Two-electron density-matrix bounds for HCAsH with its H1–C–As–H2 dihedral at 150°, (7e, 7o)

The model geometry is planar Cs, with these bond lengths in Å: C–As 1.75; C–H1 1.09; As–H2 1.54. Angles: H1–C–As 139°, H2–As–C 96°. Dihedral: H1–C–As–H2 180°. From there the two halves turn rigidly about C–As, until the dihedral H1–C–As–H2 is 150°. H is the Coulomb Hamiltonian of 7 electrons in the 7 natural orbitals of a doublet CASSCF/cc-pVDZ solution, with 17 inner orbitals kept full. This finite model is defined by its integrals in double precision, and its lower bounds say nothing about the continuum.

Orbitals (main atomic weights):
1: σ(C–As); As 4p 48%, C 2p 26%
2: σ(As–H2); As 4p 47%, H2 1s 42%
3: π(C–As); As 4p 51%, C 2p 46%
4: on C; C 2p 81%, C 2s 8%
5: π*(C–As); C 2p 51%, As 4p 48%
6: σ*(As–H2); As 4p 47%, H2 1s 43%
7: σ*(C–As); As 4p 43%, C 2s 20%, C 2p 19%

The determinant Φ with occupations |2221000⟩ and unpaired spins up lies at −2273.0801 hartree. E is H's lowest doublet eigenvalue, in millihartree (mEh) from there, and −E will be called the correlation energy. How closely does each positivity condition bound E, and what does it forbid?

Energy bounds are rounded outwards (lower ones down, upper ones up). The gaps and percentages that follow come from the printed numbers, and are rounded down where marked ≥.

⟨H⟩ is linear in the one- and two-electron density matrices (the moments), so its minimum under conditions that every state obeys is a lower bound, here certified in interval arithmetic. The minimizing moments are called the optimum. With annihilators a, occupations n = a†a and their total N, ⟨B†B⟩ ≥ 0 for any linear combination B of monomials aa (D), a†a† (Q) or a†a (G). For aaa (T1) or a†aa (T2), the three-electron terms cancel in ⟨B†B + BB†⟩ ≥ 0. With S_z = S = 1/2, the sum rules are ⟨X(N↑ − 4)⟩ = ⟨X(N↓ − 3)⟩ = ⟨XS₊⟩ = 0 for X = 1 or a†a. They fix 6 ↑↑, 12 ↑↓ and 3 ↓↓ electron pairs, and 3, 12 and 6 hole pairs. The 1,743 distinct moments fill blocks of these sizes.
operators | size
D, Q, ΔS_z = 0 | 49
D, Q, ΔS_z = ±1 | 21
G, ΔS_z = 0 | 98
G, ΔS_z = ±1 | 49
T1, ΔS_z = ±1/2 | 147
T1, ΔS_z = ±3/2 | 35
T2, ΔS_z = ±1/2 | 490
T2, ΔS_z = ±3/2 | 147

H couples Φ by V = 122 mEh to a function with occupations |2201200⟩ that lies Δ = 432 above it, so those two alone reach about Δ/2 − √(V² + Δ²/4) = −32. Full CI (784 doublet functions) gives a state Ψ with the leading weights |2221000⟩ 0.892, |2201200⟩ 0.044, |2211100⟩ 0.018, |1211101⟩ 0.0093, |2021020⟩ 0.0088, |0221002⟩ 0.0033 and occupations 1.972, 1.964, 1.869, 1.003, 0.131, 0.032, 0.027. Ψ proves E ≤ −85.403 and is numerically exact, so a lower bound's gap to that is its own slack. Among cheaper upper bounds, CISD (169 functions) gives −79.8, CISDT (465 functions) gives −81.7 and CISDTQ (705 functions) gives −85.292, with excitations counted by orbital occupations.

In the ladder, Pauli caps each spin orbital at one electron. An eigenvalue is the least value of a condition's mean square over B with coefficients of norm 1, and the last column has those below −10⁻⁵ of the next two conditions, at each optimum.
conditions | E ≥ | gap | gap over −E | seconds | eigenvalues
D | −2511 | 2425.597 | 2840% | 1.8 | Q −2.5, G −8.8
D+Pauli | −1717 | 1631.597 | 1910% | 1.6 | Q −1.0, G −4.2
DQ | −530 | 444.597 | 521% | 1.3 | G −1.4, T1 −0.41
DG | −96.76 | 11.357 | 13% | 2.4 | Q −0.027, T1 −0.024
DQG | −93.80 | 8.397 | 9.8% | 2.8 | T1 −0.0087, T2 −0.012
DQG+T1 | −88.09 | 2.687 | 3.1% | 4.7 | T2 −0.0034
DQG+T2 | −85.737 | 0.334 | 0.39% | 35 | T1 −0.00002
DQG+T1+T2 | −85.737 | 0.334 | 0.39% | 39 | –

D alone lets orbital 2 [σ(As–H2)] hold 3.10 electrons, and Pauli closes 33% of the D gap.

The D+Pauli optimum violates Q, for example on orbitals 2 [σ(As–H2)], 3 [π(C–As)] and 5 [π*(C–As)]. Take B₁ = a†₂↓a†₅↑ and B₂ = a†₂↓a†₃↑.
rounded mean of | Ψ | D+Pauli
B₁†B₁ = (1−n₂↓)(1−n₅↑) = 1 − n₂↓ − n₅↑ + n₂↓n₅↑ | 0.017 | −0.029
B₂†B₂ = (1−n₂↓)(1−n₃↑) = 1 − n₂↓ − n₃↑ + n₂↓n₃↑ | 0.003 | −0.166
B₁†B₂ = −(1 − n₂↓)a†₃↑a₅↑ | 0.001 | −0.607
The last column's −0.166 for B₂ is already impossible, and the cross term makes it worse. For B = B₁ + B₂, ⟨B†B⟩ = −0.029 − 0.166 − 2×0.607 = −1.409, against 0.022 in Ψ. In all, Q closes 73% of the D+Pauli gap. Imposing this 2×2 block alone gives E ≥ −1667, or 4.2% of the gain from Q. All of Q on these 3 orbitals gives E ≥ −1559, or 13% of that gain.

The DQ optimum violates G, for example on orbitals 3 [π(C–As)], 4 [on C] and 5 [π*(C–As)]. Take B₁ = a†₄↑a₃↓ and B₂ = a†₄↑a₅↓.
rounded mean of | Ψ | DQ
B₁†B₁ = n₃↓(1−n₄↑) = n₃↓ − n₃↓n₄↑ | 0.006 | 0.157
B₂†B₂ = (1−n₄↑)n₅↓ = n₅↓ − n₄↑n₅↓ | 0.002 | 0.122
B₁†B₂ = (1 − n₄↑)a†₃↓a₅↓ | 0.000 | −0.219
In the last column the cross term's size exceeds the Cauchy–Schwarz limit √(0.157×0.122) = 0.138. For B = B₁ + B₂, ⟨B†B⟩ = 0.157 + 0.122 − 2×0.219 = −0.159, against 0.008 in Ψ. In all, G closes 98% of the DQ gap. Imposing this 2×2 block alone gains next to nothing. All of G on these 3 orbitals gives E ≥ −496, or 7.8% of the gain from G.

The DG optimum violates Q, for example on orbitals 1 [σ(C–As)], 3 [π(C–As)] and 5 [π*(C–As)]. Take B₁ = a†₅↑a†₅↓, B₂ = a†₃↑a†₃↓ and B₃ = a†₁↑a†₁↓.
rounded mean of | Ψ | DG
B₁†B₁ = (1−n₅↑)(1−n₅↓) = 1 − n₅↑ − n₅↓ + n₅↑n₅↓ | 0.916 | 0.903
B₂†B₂ = (1−n₃↑)(1−n₃↓) = 1 − n₃↑ − n₃↓ + n₃↑n₃↓ | 0.047 | 0.050
B₃†B₃ = (1−n₁↑)(1−n₁↓) = 1 − n₁↑ − n₁↓ + n₁↑n₁↓ | 0.005 | 0.007
B₁†B₂ = a₅↓a₅↑a†₃↑a†₃↓ = a†₃↑a†₃↓a₅↓a₅↑ | −0.205 | −0.212
B₁†B₃ = a₅↓a₅↑a†₁↑a†₁↓ = a†₁↑a†₁↓a₅↓a₅↑ | −0.020 | −0.053
B₂†B₃ = a₃↓a₃↑a†₁↑a†₁↓ = a†₁↑a†₁↓a₃↓a₃↑ | 0.005 | −0.001
For B = B₁ + 3B₂ + 3B₃, the last column gives ⟨B†B⟩ = 0.903 + 9×0.050 + 9×0.007 − 6×0.212 − 6×0.053 − 18×0.001 = −0.192, against 0.124 in Ψ. In all, Q closes 26% of the DG gap. Imposing this 3×3 block alone gives E ≥ −96.44, or 11% of the gain from Q. All of Q on these 3 orbitals gives E ≥ −96.41, or 12% of that gain.

The DQG optimum violates T1, for example on orbitals 2 [σ(As–H2)], 4 [on C] and 6 [σ*(As–H2)]. For B = a₆↓a₄↓a₂↓ (braces are anticommutators), {B†, B} = n₂↓n₄↓n₆↓ + (1−n₂↓)(1−n₄↓)(1−n₆↓) = 1 − n₂↓ − n₄↓ − n₆↓ + n₂↓n₄↓ + n₂↓n₆↓ + n₄↓n₆↓ has the mean 0.0021 in Ψ, but −0.0017 in that optimum. In all, T1 closes 68% of the DQG gap. Imposing this inequality alone gives E ≥ −93.76, or 0.7% of the gain from T1. All of T1 on these 3 orbitals gives E ≥ −93.74, or 1.1% of that gain.

The DQG optimum violates T2, for example on orbitals 1 [σ(C–As)], 3 [π(C–As)], 5 [π*(C–As)] and 7 [σ*(C–As)]. Take B₁ = a†₃↓a₇↑a₁↑ and B₂ = a†₇↓a₇↑a₅↑.
rounded mean of | Ψ | DQG
{B₁†, B₁} = n₁↑(1−n₃↓)n₇↑ + (1−n₁↑)n₃↓(1−n₇↑) = n₃↓ − n₁↑n₃↓ + n₁↑n₇↑ − n₃↓n₇↑ | 0.0027 | 0.0026
{B₂†, B₂} = n₅↑n₇↑(1−n₇↓) + (1−n₅↑)(1−n₇↑)n₇↓ | 0.0040 | −0.0006
{B₁†, B₂} = [n₇↑ + (1−n₇↑)]a†₁↑a†₇↓a₅↑a₃↓ = a†₁↑a†₇↓a₅↑a₃↓ | 0.0012 | 0.0026
The last column's −0.0006 for B₂ is already impossible, and the cross term makes it worse. For B = B₁ − B₂, ⟨B†B + BB†⟩ = 0.0026 − 0.0006 − 2×0.0026 = −0.0032, against 0.0043 in Ψ. In all, T2 closes 96% of the DQG gap. Imposing this 2×2 block alone gives E ≥ −93.78, or 0.2% of the gain from T2. All of T2 on these 4 orbitals gives E ≥ −93.60, or 2.5% of that gain.

T2 closes 88% of the DQG+T1 gap. Its eigenvalue −0.0034 at that optimum belongs to B = 0.59 a†₅↑a₅↓a₃↑ + 0.32 n₅↓a₃↓ + 0.25 a†₆↑a₄↓a₃↑ − 0.23 a†₄↑a₃↑a₂↓ + 0.22 n₃↑a₃↓ + …

The optima's moments, here and above, are uncertified. In this selection, n with no arrow counts both spins, and S is an orbital's spin.
rounded mean of | Ψ | DQG+T1+T2 | DQG+T1 | DQG | DQ
n₁ | 1.972 | 1.972 | 1.970 | 1.966 | 1.605
n₂ | 1.964 | 1.964 | 1.961 | 1.961 | 1.539
n₃ | 1.869 | 1.868 | 1.863 | 1.852 | 1.425
n₄ | 1.003 | 1.003 | 1.004 | 1.003 | 1.016
n₅ | 0.131 | 0.132 | 0.139 | 0.149 | 0.578
n₆ | 0.032 | 0.033 | 0.034 | 0.037 | 0.452
n₇ | 0.027 | 0.028 | 0.029 | 0.032 | 0.386
a†₅↑a†₅↓a₃↓a₃↑ | −0.205 | −0.205 | −0.209 | −0.208 | −0.319
a†₆↑a†₆↓a₂↓a₂↑ | −0.097 | −0.097 | −0.099 | −0.106 | −0.089
a†₇↑a†₇↓a₁↓a₁↑ | −0.062 | −0.063 | −0.065 | −0.077 | −0.184
S₃·S₄ | −0.010 | −0.010 | −0.010 | −0.014 | −0.061
S₄·S₅ | −0.009 | −0.009 | −0.009 | −0.013 | −0.039

So −85.737 ≤ E ≤ −85.403. CISD provably holds at least 79.8/93.80 ≥ 85.0% of the correlation energy by DQG, and 79.8/85.737 ≥ 93.0% by DQG+T1+T2.